Choosing moments to bound the energy of the dication of m-xylylene in the Pariser–Parr–Pople model

The neutral parent is C₈H₈, with the SMILES [CH2]c1cccc([CH2])c1. Its eight carbons, numbered in that order, have one π orbital each, and the eight bonds are 1–2–…–7, 2–8 and 6–8. The Hamiltonian is H = −t Σ hᵢⱼ + U Σ nᵢ↑nᵢ↓ + Σ Vᵢⱼ(nᵢ − 1)(nⱼ − 1), where hᵢⱼ = Σσ (c†ᵢσ cⱼσ + h.c.) hops along a bond. Here t = 2.4 eV and U = 11.26 eV. The geometry is idealized as flat, with bonds of 1.4 Å, regular rings and radial bonds from the rings. The last sum has each pair of atoms once. At r Å apart, Vᵢⱼ is Ohno's form U/√(1 + (Ur/14.4)²) rounded to 0.01 eV, which at the shortest distances gives 7.59 eV at 1.40 Å, 5.25 eV at 2.425 Å and 4.68 eV at 2.80 Å.

E₀ is the lowest energy of this finite lattice model with six π electrons. Which of 10 families of constraints raise a lower bound on it most cheaply?

Bounds are rounded outwards (lower ones down, upper ones up), and in the table of candidates, shares between 1.5% and 2% are rounded down. Unless stated otherwise, gaps and percentages come from the printed numbers.

The Hückel levels are ±5.221, ±3.394, ±2.702 and 0 (twice) eV, so six free electrons close a shell below a gap of 2.702 eV, at a total of −22.63 eV. With the interaction, the best determinant found gives E₀ ≤ −14.846 eV, and a Lanczos vector of spin 0 over 3136 determinants gives E₀ ≤ −15.577 eV. Their difference, 0.731 eV, serves as the correlation energy.

A ground state makes the matrix ⟨A†B⟩ positive semidefinite for A, B in any list of operators, and has ⟨A†(Σnᵢ − 6)⟩ = 0, so the least ⟨H⟩ under these conditions is a lower bound. The first list has 1, cᵢσ, nᵢ, nᵢ↑nᵢ↓, cᵢ↑cᵢ↓, the spins Sᵢ and their adjoints. Averaging over spin rotations and the symmetry (1↔7, 2↔6, 3↔5) leaves 119 unknown moments, and the bound is −19.929 eV. No state has the optimal moments found. They make atom 8 empty, single and double with probabilities p₀ = 0.102, p₁ = 0.898 and p₂ = 0.000, for which Cauchy–Schwarz limits √(⟨h₂₈⟩² + ⟨h₆₈⟩²) to √(8p₁)(√p₀ + √p₂) = 0.86, yet they have √(1.180² + 1.180²) = 1.67.

At atom 2 the equations of motion are
  [c₂↑, H] = −2.4c₁↑ − 2.4c₃↑ − 2.4c₈↑ + 11.26n₂↓c₂↑ + φc₂↑,
  [n₂↓c₂↑, H] = 11.26n₂↓c₂↑ + φn₂↓c₂↑ − 2.4(n₂↓c₁↑ − S⁻₂c₁↓ + c†₁↓c₂↑c₂↓) − 2.4(n₂↓c₃↑ − S⁻₂c₃↓ + c†₃↓c₂↑c₂↓) − 2.4(n₂↓c₈↑ − S⁻₂c₈↓ + c†₈↓c₂↑c₂↓),
where φ = 7.59(n₁ − 1) + 7.59(n₃ − 1) + 7.59(n₈ − 1) + 5.25(n₄ − 1) + … is the potential of the other atoms.
They suggest some of these 10 candidates, each taken together with adjoints, spin-rotated images and i ↔ j:
- Hubbard operators: nᵢ↓cᵢ↑ on the 8 atoms
- singlet pairs: cᵢ↑cⱼ↓ − cᵢ↓cⱼ↑ on the 8 bonds
- triplet pairs: cᵢ↑cⱼ↑ on the 8 bonds
- spin-dressed electrons: Sᶻᵢcⱼ↑ + S⁻ᵢcⱼ↓ on the 8 bonds
- charge-dressed electrons: nᵢcⱼ↑ on the 8 bonds
- spin-3/2 operators: S⁺ᵢcⱼ↓ on the 8 bonds
- assisted hops: Σσ (nᵢ,−σ − ½)c†ᵢσ cⱼσ on the 8 bonds
- distant spin dressings: Sᶻᵢcₖ↑ + S⁻ᵢcₖ↓ on the 10 pairs i, k two bonds apart
- two-site density matrices: ρ ⪰ 0 on the 8 bonds
- three-site density matrices: ρ ⪰ 0 on the 10 connected triples

Each round tries every candidate left. The table gives the share of the remaining gap that it closes, and in brackets the moments that it adds. Of those that close at least 2% and a third of the round's largest share, the best per added moment is kept. A row ends when its family is kept. We stop after six rounds. Figures for sets whose bounds aren't printed use unrounded values.

candidate | round 1 | round 2 | round 3 | round 4 | round 5 | round 6
Hubbard operators | 38% (45) | 34% (33)
singlet pairs | 6% (48) | 4% (40) | 0% (40) | 0% (40) | 0% (34) | 0.5% (24)
triplet pairs | 0% (16) | 0% (16) | 0% (16) | 0% (16) | 0% (10) | 0% (10)
spin-dressed electrons | 0% (116) | 18% (104) | 7% (152) | 25% (228)
charge-dressed electrons | 17% (116) | 12% (104) | 51% (152)
spin-3/2 operators | 0% (84) | 1% (76) | 0% (76) | 0% (70) | 1.9% (38) | 0% (38)
assisted hops | 19% (244) | 19% (232) | 14% (226) | 7% (206) | 6% (190) | 11% (132)
distant spin dressings | 0% (163) | 1.7% (163) | 2% (195) | 11% (316) | 14% (390) | 12% (380)
two-site density matrices | 23% (12)
three-site density matrices | 51% (384) | 36% (372) | 26% (356) | 14% (298) | 17% (236)

round | added | moments | largest block | seconds for the kept set | E₀ ≥ | gap/correlation energy
1 | two-site density matrices | 131 | 10 | 0.1 | −18.920 | 457%
2 | Hubbard operators | 164 | 10 | 0.1 | −17.791 | 303%
3 | charge-dressed electrons | 316 | 18 | 0.3 | −16.653 | 147%
4 | spin-dressed electrons | 544 | 26 | 1.0 | −16.389 | 111%
5 | three-site density matrices | 780 | 26 | 1.9 | −16.248 | 92%
6 | assisted hops | 912 | 26 | 2.3 | −16.175 | 82%

The charge-dressed electrons work together with the Hubbard operators: they raise the bound by 0.417 eV in round 2, but by 1.138 eV in round 3. Once the charge-dressed electrons are in, the gain from assisted hops falls from 0.310 eV to 0.076 eV. Leaving one family out of the final set multiplies its gap by 1.00 (two-site density matrices), 1.60 (Hubbard operators), 2.0 (charge-dressed electrons), 1.26 (spin-dressed electrons), 1.28 (three-site density matrices) and 1.12 (assisted hops).

Here are some uncertified moments of the optima found, beside the symmetry-averaged trial state's. Spin correlations are left out where the energy needn't fix them yet.

moment | round 1 | round 2 | round 6 | trial state
⟨n₁⟩ | 0.314 | 0.350 | 0.383 | 0.362
⟨n₂⟩ | 0.997 | 1.075 | 1.091 | 1.122
⟨n₃⟩ | 0.804 | 0.755 | 0.722 | 0.712
⟨n₄⟩ | 0.949 | 0.910 | 0.901 | 0.925
⟨n₈⟩ | 0.821 | 0.730 | 0.706 | 0.683
⟨n₁↑n₁↓⟩ | 0.003 | 0.010 | 0.015 | 0.013
⟨n₂↑n₂↓⟩ | 0.153 | 0.271 | 0.276 | 0.295
⟨n₃↑n₃↓⟩ | 0.036 | 0.105 | 0.087 | 0.087
⟨n₄↑n₄↓⟩ | 0.086 | 0.166 | 0.165 | 0.175
⟨n₈↑n₈↓⟩ | 0.004 | 0.080 | 0.073 | 0.078
⟨h₁₂⟩ | 1.071 | 1.174 | 1.222 | 1.229
⟨h₂₃⟩ | 1.111 | 1.020 | 0.957 | 0.933
⟨h₂₈⟩ | 1.180 | 1.123 | 1.093 | 1.093
⟨h₃₄⟩ | 1.327 | 1.314 | 1.289 | 1.301
⟨S₁·S₂⟩ | – | – | −0.157 | −0.158
⟨S₂·S₃⟩ | – | – | −0.110 | −0.102
⟨S₂·S₈⟩ | – | – | −0.145 | −0.142
⟨S₃·S₄⟩ | – | – | −0.206 | −0.209

The mean occupations per one-electron orbital, each rounded on its own, are:

level | round 1 | round 2 | round 6 | trial state
−5.221 | 1.989 | 1.988 | 1.981 | 1.978
−3.394 | 1.992 | 1.968 | 1.938 | 1.940
−2.702 | 1.988 | 1.940 | 1.908 | 1.929
0.000 | 0.014 | 0.041 | 0.059 | 0.039
2.702 | 0.003 | 0.011 | 0.023 | 0.029
3.394 | 0.0001 | 0.009 | 0.023 | 0.035
5.221 | 0.001 | 0.002 | 0.009 | 0.011

With the multipliers checked in interval arithmetic, the families kept give −16.175 ≤ E₀ ≤ −15.577 eV. For the plain Hubbard model on the same graph, in units of t, here is the bracket with the first list and Hubbard operators, and the share of it that one more family closes.

model | Hubbard, U = 1t | Hubbard, U = 2t | Hubbard, U = 4t
E₀ ≤ | −8.330 | −7.471 | −6.327
E₀ ≥ | −8.393 | −7.686 | −6.949
singlet pairs | 0% | 0% | 0%
triplet pairs | 0% | 0% | 0%
spin-dressed electrons | 49% | 50% | 58%
charge-dressed electrons | 29% | 27% | 33%
spin-3/2 operators | 0% | 0% | 0%
assisted hops | <0.1% | <0.1% | 12%
distant spin dressings | 38% | 36% | 30%
two-site density matrices | 5% | 6% | 16%
three-site density matrices | 26% | 32% | 40%